Testing whether energies add for a cosh-type well in two-dimensional hyperbolic space

A particle in two-dimensional hyperbolic space of curvature −1 has H = −∇² + V with V = 9 cosh²r − 36 sech²r (ħ²/2m = 1), where r is the distance from a fixed point. E₀ is its lowest energy. The ground state has no node, so work among radial states. Here ∇²ψ = ψ″ + ψ′ coth r, with weight sinh r. Put y = sech²r ∈ (0, 1], so that y′ = −2y tanh r, tanh²r = 1 − y and V = 9/y − 36y. Let e₁ and e₂ be the corresponding energies with V replaced by V₁ = −36y and by V₂ = 9/y. Prove or refute the claim E₀ ≥ e₁ + e₂.

Bounds are rounded outwards (lower ones down, upper ones up). Percentages and bounds on e₁ + e₂ come from the rounded numbers as printed.

Adding the two Hamiltonians counts the kinetic energy twice, so the claim is not automatic. For real W(r), integrating ‖ψ′ + Wψ‖² by parts gives H = A†A + U, with A = d/dr + W and U = V + div W − W², where div W = W′ + W coth r. As A†A ≥ 0, H ≥ inf U, and a number lies under U if the difference can be written with no negative term.

For V₁. With W = a tanh r, U = a − a² + (a² + a − 36)y, and inf U is largest near a = 5.52. For W = (138/25) tanh r,
  div W = 138/25 + 138y/25 and W² = 19044/625 − 19044y/625
  U = −15594/625 − 6y/625
  U + 624/25 = 6/625 − 6y/625 = (6/625)(1 − y) ≥ 0
so e₁ ≥ −624/25 = −24.96.

For V₂. With W = a tanh r, U = 9/y + a − a² + (a² + a)y, and inf U is largest near a = 3.52. For W = 4 tanh r,
  div W = 4 + 4y and W² = 16 − 16y
  U = 9/y − 12 + 20y
  y(U − 74/5) = 9 − 134y/5 + 20y² = 20(y − 67/100)² + 11/500 ≥ 0
so e₂ ≥ 74/5 = 14.8.

For V. The state ψ = (sech r)^a has ⟨yⁿ⁺¹⟩/⟨yⁿ⟩ = (2a + 2n − 1)/(2a + 2n + 1), and kinetic energy 2a²/(2a + 1). So ⟨H⟩ = 2a²/(2a + 1) + 9(2a − 1)/(2a − 3) − 36(2a − 1)/(2a + 1), which has a minimum near a = 6.80, and a = 7 gives E₀ ≤ 98/15 + 117/11 − 156/5 = −463/33 < −14.03.

So E₀ ≤ −14.03 < −10.16 ≤ e₁ + e₂, and the claim is false. Numerically (uncertified) e₁ ≈ −24.958, e₂ ≈ 15.936 and E₀ ≈ −14.046, so the sum is off by 39% of the zero-point energy (13.0).